Moment hierarchy for a compass-type model on the Union Jack lattice, K = (1, 1)

Spins 1/2 with Pauli matrices σ = (X, Y, Z) sit on the infinite Union Jack lattice (the dual of the tiling 4.8²). Its 2D cell has four sites (A1, A2, B1, B2), and A2(−1,0) is A2 shifted by (−1,0) cells. Each cell's twelve bonds form two symmetry classes:
class 1, K₁ = 1: x-bonds A1–A2(−1,0), A1–A2(0,−1); y-bonds A1–A2, A1–A2(−1,−1) (making a connected net)
class 2, K₂ = 1: x-bonds A1–B1, A1–B1(0,−1), A1–B2, A1–B2(−1,0); y-bonds A2–B1, A2–B1(1,0), A2–B2, A2–B2(0,1) (making a connected net)
H = Σ K σᵞᵢσᵞⱼ counts each bond once. Here γ is the bond's own axis. Bound the ground-state energy per site, e.

Bounds and proved ranges are rounded outwards (lower ends down, upper ends up). Gaps and percentages come from the printed numbers.

Let k₁, k₂ be the means of ⟨σᵞσᵞ⟩ over each class. Then e = k₁ + 2k₂. A symmetry that permutes the bonds' axes permutes X, Y and Z with them, by a rotation that includes time reversal if the permutation is odd. Squares give a first bound. Products are symmetrized, so that anticommuting strings cancel, and a string outside H is bounded by ±1.
Call A1 site 0 and A2(−1,0), A2(0,−1), A2, A2(−1,−1), B1, B2, B1(0,−1), B2(−1,0) sites 1 to 8, with T₁ = X₀X₁+X₀X₂+Y₀Y₃+Y₀Y₄ and T₂ = X₀X₅+X₀X₆+X₀X₇+X₀X₈. For V = 2.8 + T₁,
  0 ≤ V² = 7.84 + 5.6 T₁ + T₁².
On average T₁ = 4k₁ and T₁² ≤ 8, so 22.4 k₁ ≥ −15.84.
Call B1 site 0 and A1, A1(0,1), A2, A2(−1,0) sites 1 to 4, with T₁ = X₀X₁+X₀X₂+Y₀Y₃+Y₀Y₄. For V = 2.8 + T₁,
  0 ≤ V² = 7.84 + 5.6 T₁ + T₁².
On average T₁ = 4k₂ and T₁² ≤ 8, so 22.4 k₂ ≥ −15.84.
Multiplying by 0.04464 and 5/56 and adding gives e ≥ −2.12139 + R, with the remainder R = 0.00007 k₁ (rounded away from zero). Since k₁ ≥ −1, R ≥ −0.00007. So e ≥ −2.1215.

Any state bounds e from above. These repeat a unit along the given cell vectors, perhaps with commuting or disjoint gates on top, so that interval arithmetic can evaluate them on the infinite lattice.
optimized unit | repeated by | e ≤
four unentangled spins | (1,0) (0,1) | −1.6650
four spins with 12 commuting gates exp(−iθSᶻSᶻ), one a bond, in local axes | (1,0) (0,1) | −1.6991
one 16-site cluster | (2,0) (1,−2) | −1.6907
one 16-site cluster joined by three 4-site gates | (2,0) (0,2) | −1.7024

The matrix ⟨P†Q⟩ over any list of operators is positive semidefinite in every state. A ground state averaged over symmetries keeps its energy, so entries can be equated under translations and 8 point operations, and many vanish or coincide by spin symmetries and time reversal. Optimizing over the remaining entries, or moments, is a semidefinite program, whose dual certificate is verified in interval arithmetic. Lists are centred on A1 and B1, with 1 included, and reach is the sum of an operator's sites' distances from the centre, in bonds. For example, with A1, A2(−1,0), A2, B1 as sites 0 to 3, the matrix's real part includes
P \ Q | X₀ | X₁ | X₃ | iZ₀Y₂
X₀ | 1 | k₁ | k₂ | k₁
X₁ | k₁ | 1 | ⟨X₁X₃⟩ | 0
X₃ | k₂ | ⟨X₁X₃⟩ | 1 | 0
iZ₀Y₂ | k₁ | 0 | 0 | 1

rung | operators added (how many at each centre) | moments | e ≥ | relative gap to −1.7024 | uncertified k₁, k₂ | seconds
1 | X, Y, Z to reach 1 (27+15); H's own bond strings to reach 1 (8+4) | 27 | −2.1214 | 25% | −0.71, −0.71 | <0.1
2 | X, Y, Z to reach 4 (243+231); H's own bond strings to reach 6 (120+112) | 626 | −2.1214 | 25% | −0.71, −0.71 | 1
3 | other Pauli strings on bonds to reach 2 (128+64) | 1355 | −1.7580 | 3.3% | −0.50, −0.63 | 4
4 | X, Y, Z to reach 7 (675+663); H's own bond strings to reach 8 (208+200); other Pauli strings on bonds to reach 5 (768+672) | 6743 | −1.7533 | 3.0% | −0.50, −0.63 | 150

Starting from rung 3's −1.7580, each group of operators is either dropped or extended by one shell, and the extensions' gains were used to choose rung 4:
operators | e ≥ if dropped | next reach (how many) | moments | e ≥ if extended
X, Y, Z | −1.8113 | 5 (363+351) | 1505 | −1.7559
H's own bond strings | −1.7595 | 7 (176+164) | 1727 | −1.7580
other Pauli strings on bonds | −2.1214 | 3 (320+224) | 2583 | −1.7560
Dropping other Pauli strings on bonds costs most, 0.3634 or 654% of that rung's gap.

Rung 4 raises the −2.1215 worked out above to −1.7533, with a separate certificate that isn't printed. So −1.7533 ≤ e ≤ −1.7024, which is 0.0374 to 0.0883 below the unentangled state's −1.6650. Diagonalizing 16 sites with periods (2,0) (0,2) gives an uncertified −1.7276. Minimizing and maximizing a mean under rung 3 and e ≤ −1.7024 bounds it too.
symmetry-averaged mean | rung 4, uncertified | best trial state | proved range
k₁ | −0.498 | −0.434 | −0.570 to −0.352
k₂ | −0.628 | −0.634 | −0.675 to −0.566

At other values of K₂, rung 3 and a state with commuting gates, its repeating unit and angles chosen afresh for each row, give these bounds, beside the rung's uncertified means:
K₂ | e ≥ | e ≤ | relative gap | k₁ | k₂
0.25 | −0.8533 | −0.8121 | 5.1% | −0.58 | −0.56
0.5 | −1.1431 | −1.0854 | 5.3% | −0.55 | −0.60
0.75 | −1.4468 | −1.3869 | 4.3% | −0.52 | −0.62
1.25 | −2.0751 | −2.0191 | 2.8% | −0.47 | −0.64
1.5 | −2.3978 | −2.3453 | 2.2% | −0.45 | −0.65
2 | −3.0559 | −3.0109 | 1.5% | −0.39 | −0.67